A renormalized lower bound for the spin-1 XYZ chain

Each site n ∈ ℤ has a spin Sₙ of length 1 (ħ = 1), and

H = Σₙ [−SˣₙSˣₙ₊₁ − 0.5 SʸₙSʸₙ₊₁ − 0.2 SᶻₙSᶻₙ₊₁].

Bound the ground-state energy per site, e, by consistent marginals that a matrix-product tensor compresses.

Bounds are rounded outwards (lower ones down, upper ones up). Gaps come from the printed numbers.

Take the matrix-product state with A(+) = [[−21, −7], [7, −2]], A(0) = [[30, 0], [0, 8]] and A(−) = [[−21, 7], [−7, −2]]. On the entries 11, 12, 22 of a symmetric M, its transfer map M → ΣAMAᵀ is [[1782, 0, 98], [0, 226, 0], [98, 0, 72]], with leading eigenvalue 927 + 37√541 ≈ 1787.60. Contracting with the fixed point [[0.946, 0], [0, 0.054]] (shown rounded) on both sides gives ⟨SˣₙSˣₙ₊₁⟩ = 0.99042, ⟨SʸₙSʸₙ₊₁⟩ = 0.05671 and ⟨SᶻₙSᶻₙ₊₁⟩ = −0.05334, so e ≤ −1.0081. Bond dimension χ = 16 gives e ≤ −1.008217. The best product state found has −1.000000, which puts the correlation energy at about 0.008217. Gaps to −1.008217, in brackets below, are fractions of that.

Minimizing the energy over density matrices of a window whose left and right marginals agree gives e ≥ −1.049 on 2 sites (496%), −1.0122 on 3 (48%), −1.00888 on 4 (8.1%) and −1.00834 on 5 (1.5%), the last in 1 s.

Beyond four sites, keep only ω = (1⊗W⊗1)ρ(1⊗W⊗1)ᵀ, of side 9χ², where W sends the inner spins to the product of their matrices: ++ → [[392, 161], [−161, −45]], +0 → [[−630, −56], [210, −16]], +− → [[490, −133], [−133, 53]], 0+ → [[−630, −210], [56, −16]], 00 → [[900, 0], [0, 64]], 0− → [[−630, 210], [−56, −16]], −+ → [[490, 133], [133, 53]], −0 → [[−630, 56], [−210, −16]], −− → [[392, −161], [161, −45]], and so on. If R and L multiply in one more spin's matrix on the right and on the left, the next length's ω′ ⪰ 0 has tr_right ω′ = (1⊗R)ω(1⊗R)ᵀ and tr_left ω′ = (L⊗1)ω(L⊗1)ᵀ. The state is also averaged over the rotation by π about z and the rotation by π about x, which the four-site ρ must respect. The true state meets all these conditions whatever the tensor, so each entry below is a lower bound on e. A column ends when it stalls, closes the gap or grows costly.

sites | side of ρ | the tensor above | a χ = 3 tensor with energy −1.008216
6 | 729 | −1.008248 (0.38%), 0.2 s | −1.008243 (0.32%), 1 s
8 | 6561 | −1.008226 (0.11%), 0.2 s | −1.008220 (0.037%), 4 s
12 | 3¹² | −1.008225 (0.097%), 0.5 s | not run
16 | 3¹⁶ | −1.008225 (0.097%), 0.7 s | not run

Compression leaves a gap of 0.000003 at best in this table, 41 times smaller than the 0.000123 of five full sites. A random χ = 2 tensor gives −1.008240 (0.28%) on 12 sites. Altogether −1.008220 ≤ e ≤ −1.008217. The lower bound comes from the table's entry for 8 sites and χ = 3, and the upper from the state with χ = 16, by separate certificates that are not printed.

uncertified mean | optimum on 8 sites, χ = 3 | a trial state of large χ
SˣₙSˣₙ₊₁ | 0.9901 | 0.9902
SʸₙSʸₙ₊₁ | 0.0573 | 0.0573
SᶻₙSᶻₙ₊₁ | −0.0528 | −0.0528